Spin conditions in density-matrix bounds: nitric acid (HNO₃) with N–O3 at 1.4 Å, (6e, 6o)

The model geometry is planar Cs, with these bond lengths in Å: N–O1 1.38; N–O2 1.19; N–O3 1.20; O1–H 0.97. Angles: O2–N–O1 114°, O3–N–O1 116°, H–O1–N 104°. Dihedral: O2–N–O1–H 180°. From there N–O3 is set to 1.4 Å, the pieces moving rigidly. H is the Coulomb Hamiltonian of 6 electrons in the 6 natural orbitals of a CASSCF/cc-pVDZ solution, averaged equally over ³A′ and ¹A′, with 13 inner orbitals (11 a′, 2 a″) kept full. This finite model is defined by its integrals in double precision, and its lower bounds say nothing about the continuum.

Orbitals (Cs labels; main atomic weights):
1 (a′): σ(N–O2); O2 2p 53%, N 2p 23%
2 (a′): σ(N–O3); O3 2p 54%, N 2p 30%
3 (a″): mixed π; O3 2p 65%, O2 2p 31%
4 (a″): π*(N–O2, N–O3); N 2p 39%, O2 2p 29%, O3 2p 29%
5 (a′): σ*(N–O3); O3 2p 41%, N 2s 22%, N 2p 22%
6 (a′): σ*(N–O2); N 2p 36%, O2 2p 32%

The determinant Φ with occupations |221100⟩ and unpaired spins up lies at −279.3567 hartree. E is H's lowest triplet eigenvalue, in millihartree (mEh) from there, and −E will be called the correlation energy. How much does each way of imposing the spin tighten the lower bound, and can the bounds order the triplet and the singlet of this H?

Energy bounds are rounded outwards (lower ones down, upper ones up). The gaps and percentages that follow come from the printed numbers.

⟨H⟩ is linear in the one- and two-electron density matrices (the moments), so its minimum under conditions that every state obeys is a lower bound, here certified in interval arithmetic. The minimizing moments are called the optimum. With annihilators a, occupations n = a†a and their total N, ⟨B†B⟩ ≥ 0 for any linear combination B of monomials aa (D), a†a† (Q) or a†a (G). For aaa (T1) or a†aa (T2), the three-electron terms cancel in ⟨B†B + BB†⟩ ≥ 0. T2′ is ⟨B†B + CC†⟩ ≥ 0, where C is of type a†aa and B adds single annihilators to it.

Full CI (93 ³A′ functions) gives a state Ψ with the leading weights |221100⟩ 0.968, |201120⟩ 0.017, |021102⟩ 0.0043, |211110⟩ 0.0030, |212010⟩ 0.0025, |021111⟩ 0.0014 and occupations 1.986, 1.956, 1.002, 0.998, 0.044, 0.014. Ψ proves E ≤ −56.104 and is numerically exact, so a lower bound's gap to that is its own slack. The lowest singlet (¹A′, led by |222000⟩ 0.895, |220200⟩ 0.060) is at most −167.969, the lowest quintet (⁵A′, led by |211110⟩ 0.991, |011112⟩ 0.0046) is at most 456.8 and the lowest septet (⁷A′, led by |111111⟩ 1.00) is at most 1565.4.

With only ⟨X(N − 6)⟩ = 0, for X = 1 or a†a, every spin is admitted, so the singlet caps the bound at −167.969. ⟨X(S_z − 1)⟩ = 0 admits every S ≥ 1. ⟨S²⟩ = 2 on spin-averaged moments admits mixtures, such as 2/3 singlet and 1/3 quintet (2/3×0 + 1/3×6 = 2). Those trial states give 2/3×(−167.969) + 1/3×456.8 ≈ 40.3, which is above E, so this mixture does no harm. One can also fix ⟨S²⟩ together with any S_z of the triplet. In the top component, S_z = 1, which is Ψ's and has 4 ↑ and 2 ↓ electrons, ⟨S₋S₊⟩ = 2 − 1×2 = 0, so ⟨XS₊⟩ = 0 as well.

Lower bounds on E, with gaps over the correlation energy:
imposed | moments | DQG | DQG+T1 | DQG+T1+T2′ | seconds | ⟨S²⟩ at DQG
no spin | 204 | −177.5 (216%) | −172.1 (207%) | −168.9 (201%) | 0.08/0.1/1.1 | 0.01
S², averaged | 204 | −70.15 (25%) | −57.240 (2.0%) | −56.432 (0.58%) | 0.1/0.2/1.2 | 2.00
S_z = 1 alone | 500 | −56.942 (1.5%) | −56.256 (0.27%) | −56.112 (0.014%) | 0.5/0.8/4.4 | 2.00
S², S_z = 0 | 500 | −69.70 (24%) | −57.024 (1.6%) | −56.321 (0.39%) | 0.4/0.7/4.0 | 2.00
S², S_z = 1, S₊ | 500 | −56.911 (1.4%) | −56.253 (0.27%) | −56.111 (0.012%) | 0.4/0.5/4.0 | 2.00

The top component closes 94% of the averaged DQG gap. In a true triplet, the projection theorem gives that component's n↑, n↓ = n/2 ± 1/2 ⟨s·S⟩ for an orbital with occupation n and spin s. At the DQG optima (uncertified):
orbital | n↑, n↓ in Ψ | top component | averaged n | averaged ⟨s·S⟩ | implied n↑, n↓
1 | 0.993, 0.993 | 0.993, 0.992 | 1.980 | 0.009 | 0.995, 0.986
2 | 0.980, 0.976 | 0.980, 0.976 | 1.933 | 0.028 | 0.981, 0.953
3 | 0.999, 0.003 | 0.999, 0.003 | 1.066 | 0.963 | 1.015, 0.052
4 | 0.997, 0.001 | 0.997, 0.001 | 0.933 | 0.962 | 0.948, −0.015
5 | 0.024, 0.020 | 0.024, 0.020 | 0.070 | 0.028 | 0.049, 0.021
6 | 0.007, 0.007 | 0.007, 0.007 | 0.019 | 0.010 | 0.015, 0.005
No triplet has n₃↑ = 1.015 or n₄↓ = −0.015.

Even in the top component, the DQG optimum violates T1, for example on orbitals 2 [σ(N–O3)], 5 [σ*(N–O3)] and 6 [σ*(N–O2)]. Take B₁ = a₆↑a₅↓a₅↑ and B₂ = a₆↑a₅↑a₂↓ (braces are anticommutators).
rounded mean of | Ψ | DQG
{B₁†, B₁} = n₅↑n₅↓n₆↑ + (1−n₅↑)(1−n₅↓)(1−n₆↑) = 1 − n₅↑ − n₅↓ − n₆↑ + n₅↑n₅↓ + n₅↑n₆↑ + n₅↓n₆↑ | 0.9680 | 0.9687
{B₂†, B₂} = n₂↓n₅↑n₆↑ + (1−n₂↓)(1−n₅↑)(1−n₆↑) | 0.0016 | 0.0008
{B₁†, B₂} = −[n₅↑n₆↑ − (1−n₅↑)(1−n₆↑)]a†₅↓a₂↓ = (1 − n₅↑ − n₆↑)a†₅↓a₂↓ | −0.0345 | −0.0343
In the last column the cross term's size exceeds the Cauchy–Schwarz limit √(0.9687×0.0008) = 0.0278. For B = B₁ + 21B₂, ⟨B†B + BB†⟩ = 0.9687 + 441×0.0008 − 42×0.0343 = −0.1191, against 0.2246 in Ψ. Alone, this 2×2 block gives E ≥ −56.908, closing 0.4% of the gap.

There too, the DQG optimum violates T2, for example on orbitals 3 [mixed π], 4 [π*(N–O2, N–O3)] and 6 [σ*(N–O2)]. For B = a†₆↑a₄↑a₃↓, {B†, B} = n₃↓n₄↑(1−n₆↑) + (1−n₃↓)(1−n₄↑)n₆↑ = n₆↑ + n₃↓n₄↑ − n₃↓n₆↑ − n₄↑n₆↑ has the mean 0.00027 in Ψ, but −0.00012 in that optimum. Alone, this inequality gains next to nothing.

With averaged moments, the DQG optimum violates T1, for example on orbitals 2 [σ(N–O3)], 3 [mixed π] and 5 [σ*(N–O3)]. For B = a₅↑a₃↓a₂↑, {B†, B} = n₂↑n₃↓n₅↑ + (1−n₂↑)(1−n₃↓)(1−n₅↑) = 1 − n₂↑ − n₃↓ − n₅↑ + n₂↑n₃↓ + n₂↑n₅↑ + n₃↓n₅↑ has the mean 0.002 in the averaged Ψ, but −0.008 in that optimum.

The singlet is bounded with averaged moments and ⟨S²⟩ = 0. With the top component's bounds and the two trial energies, that encloses its height above the triplet.
conditions | singlet ≥ | at least | at most
DQG | −177.24 | −177.24 − (−56.104) = −121.136 | −167.969 − (−56.911) = −111.058
DQG+T1 | −172.04 | −172.04 − (−56.104) = −115.936 | −167.969 − (−56.253) = −111.716
DQG+T1+T2′ | −168.809 | −168.809 − (−56.104) = −112.705 | −167.969 − (−56.111) = −111.858
DQG proves that the singlet is the lower of the two in these orbitals, and the last rung pins the splitting to a width of 0.847, or 0.76% of the trial energies' difference.